The order of the low levels of He₄⁶⁺ (regular tetrahedron, R = 1.25 bohr)

Two electrons move in the continuum around fixed nuclei: He(1), He(2), He(3) and He(4) form a regular tetrahedron of edge R, where R = 1.25. In atomic units Ĥ = h₁ + h₂ + 1/r₁₂, with h = −∇²/2 − 2/r_He(1) − 2/r_He(2) − 2/r_He(3) − 2/r_He(4). Energies omit the nuclear repulsion, 6·4/1.25 = 19.2. The point group is Td, with He(1) at (0.44, 0.44, 0.44), He(2) at (−0.44, −0.44, 0.44), He(3) at (0.44, −0.44, −0.44) and He(4) at (−0.44, 0.44, −0.44). Levels are numbered 1¹A₁, 2¹A₁, … in each sector. How much of their order can be proved?

Bounds are rounded outwards (lower ones down, upper ones up). Gaps come from the printed numbers.

The states of h below −1.54 are counted by the eigenvalues above 1 of its Birman–Schwinger kernel. Expanding that in 2024 Sturmians, with a bound on the rest, shows that eigenvalue number 30 is at most 0.955, so there are only 29: 4×a₁ + 6×t₂ + 2×e + t₁. Gaussian orbitals |i⟩ approximate those, and 2×a₁ + 2×t₂ + e more allow for correlation. Bounds on their residuals prove h ≥ Σ eᵢ|i⟩⟨i| − 1.54(1 − P), where P projects on all 39. These are the main ones used below, with their radius about the centre of charge and their e:

orbital | √⟨r²⟩ | e
1a₁ | 0.808 | −7.970
1t₂ | 1.03 | −5.858
2a₁ | 1.69 | −3.680
2t₂ | 1.50 | −3.473
1e | 1.6 | −3.203
3t₂ | 2.2 | −2.744
3a₁ | 2.5 | −2.160

Without repulsion a configuration has its bare energy, the sum of its e. A state with an electron outside P is only known to lie above −7.970 − 1.54 = −9.510, a ceiling on every bound from these orbitals. Bazley's projection restores part of the repulsion: by Cauchy–Schwarz, 1/r₁₂ is at least the operator that is (Q r₁₂ Q)⁻¹ on a set Q of configurations and 0 elsewhere, so that replacement lowers every level. Here Q holds all 1521 products, and the true Ĥ in the same space gives upper bounds (35 s). Each gap is relative to the level's distance below the one-electron ion at −7.969.

level | leading configuration (uncertified) | its bare energy | lower | upper | gap
1¹A₁ | (1a₁)² 98% | −7.970 − 7.970 = −15.940 | −14.840 | −14.798 | 0.62%
1³T₂ | 1a₁ 1t₂ over 99% | −7.970 − 5.858 = −13.828 | −13.042 | −13.028 | 0.28%
1¹T₂ | 1a₁ 1t₂ 96% | −7.970 − 5.858 = −13.828 | −12.729 | −12.666 | 1.3%
1³A₁ | 1a₁ 2a₁ 98% | −7.970 − 3.680 = −11.650 | −11.028 | −11.020 | 0.26%
1¹E | (1t₂)² 91% | −5.858 − 5.858 = −11.716 | −10.965 | −10.947 | 0.60%
1³T₁ | (1t₂)² over 99% | −5.858 − 5.858 = −11.716 | −10.961 | −10.945 | 0.54%
2¹A₁ | 1a₁ 2a₁ 95% | −7.970 − 3.680 = −11.650 | −10.932 | −10.896 | 1.2%
2¹T₂ | 1a₁ 2t₂ 50% | −7.970 − 3.473 = −11.443 | −10.902 | −10.877 | 0.86%
2³T₂ | 1a₁ 2t₂ 98% | −7.970 − 3.473 = −11.443 | −10.769 | −10.743 | 0.94%
3¹A₁ | (1t₂)² 95% | −5.858 − 5.858 = −11.716 | −10.604 | −10.500 | 4.1%
3¹T₂ | (1t₂)² 47% | −5.858 − 5.858 = −11.716 | −10.571 | −10.473 | 3.9%
1³E | 1a₁ 1e 98% | −7.970 − 3.203 = −11.173 | −10.539 | −10.515 | 0.94%
2¹E | 1a₁ 1e 88% | −7.970 − 3.203 = −11.173 | −10.483 | −10.432 | 2.1%
3³T₂ | 1a₁ 3t₂ 97% | −7.970 − 2.744 = −10.714 | −10.206 | −10.195 | 0.49%
4¹T₂ | 1a₁ 3t₂ 95% | −7.970 − 2.744 = −10.714 | −10.176 | −10.153 | 1.1%
2³A₁ | 1a₁ 3a₁ 81% | −7.970 − 2.160 = −10.130 | −9.682 | −9.655 | 1.6%
4¹A₁ | 1a₁ 3a₁ 80% | −7.970 − 2.160 = −10.130 | −9.647 | −9.595 | 3.2%

The same calculation puts every other level at −9.560 or above, so exactly 4·1 + 2·2 + 6·3 + 1·6 + 4·9 = 68 states lie lower, counting each level's spin and spatial degeneracy. The proved order is 1¹A₁ < 1³T₂ < 1¹T₂ < 1³A₁ < {1¹E, 1³T₁} < {2¹A₁, 2¹T₂} < 2³T₂ < {3¹A₁, 3¹T₂, 1³E, 2¹E} < 3³T₂ < 4¹T₂ < 2³A₁ < 4¹A₁, with chains of overlapping enclosures in braces. Within braces, 3¹A₁ and 1³E lie below 2¹E. Repulsion puts 2³T₂ below 3¹A₁, although 1a₁ 2t₂ starts 0.273 above (1t₂)².

Separate Temple–Lehmann bounds with correlated Gaussians narrow 1¹A₁ to [−14.8019168, −14.8018875], 1³T₂ to [−13.0296364, −13.0295916] and 1¹T₂ to [−12.672967, −12.672802].

Where one configuration makes up at least half of both a triplet and a singlet of the same symmetry, the best of these enclosures test Hund's rule. The means are those of the pure configuration in each spin:

configuration | levels | ⟨r₁₂⟩ | ⟨1/r₁₂⟩ | singlet − triplet | lower level
1a₁ 1t₂ | 1³T₂, 1¹T₂ | 1.39, 1.04 | 0.813, 1.26 | [0.3566246, 0.3568344] | triplet
1a₁ 2a₁ | 1³A₁, 2¹A₁ | 1.77, 1.71 | 0.655, 0.820 | [0.088, 0.132] | triplet
1a₁ 2t₂ | 2³T₂, 2¹T₂ | 1.61, 1.57 | 0.724, 0.816 | [−0.159, −0.108] | singlet
1a₁ 1e | 1³E, 2¹E | 1.71, 1.68 | 0.683, 0.746 | [0.032, 0.107] | triplet
1a₁ 3t₂ | 3³T₂, 4¹T₂ | 2.21, 2.19 | 0.537, 0.595 | [0.019, 0.053] | triplet
1a₁ 3a₁ | 2³A₁, 4¹A₁ | 2.46, 2.45 | 0.510, 0.567 | [0.008, 0.087] | triplet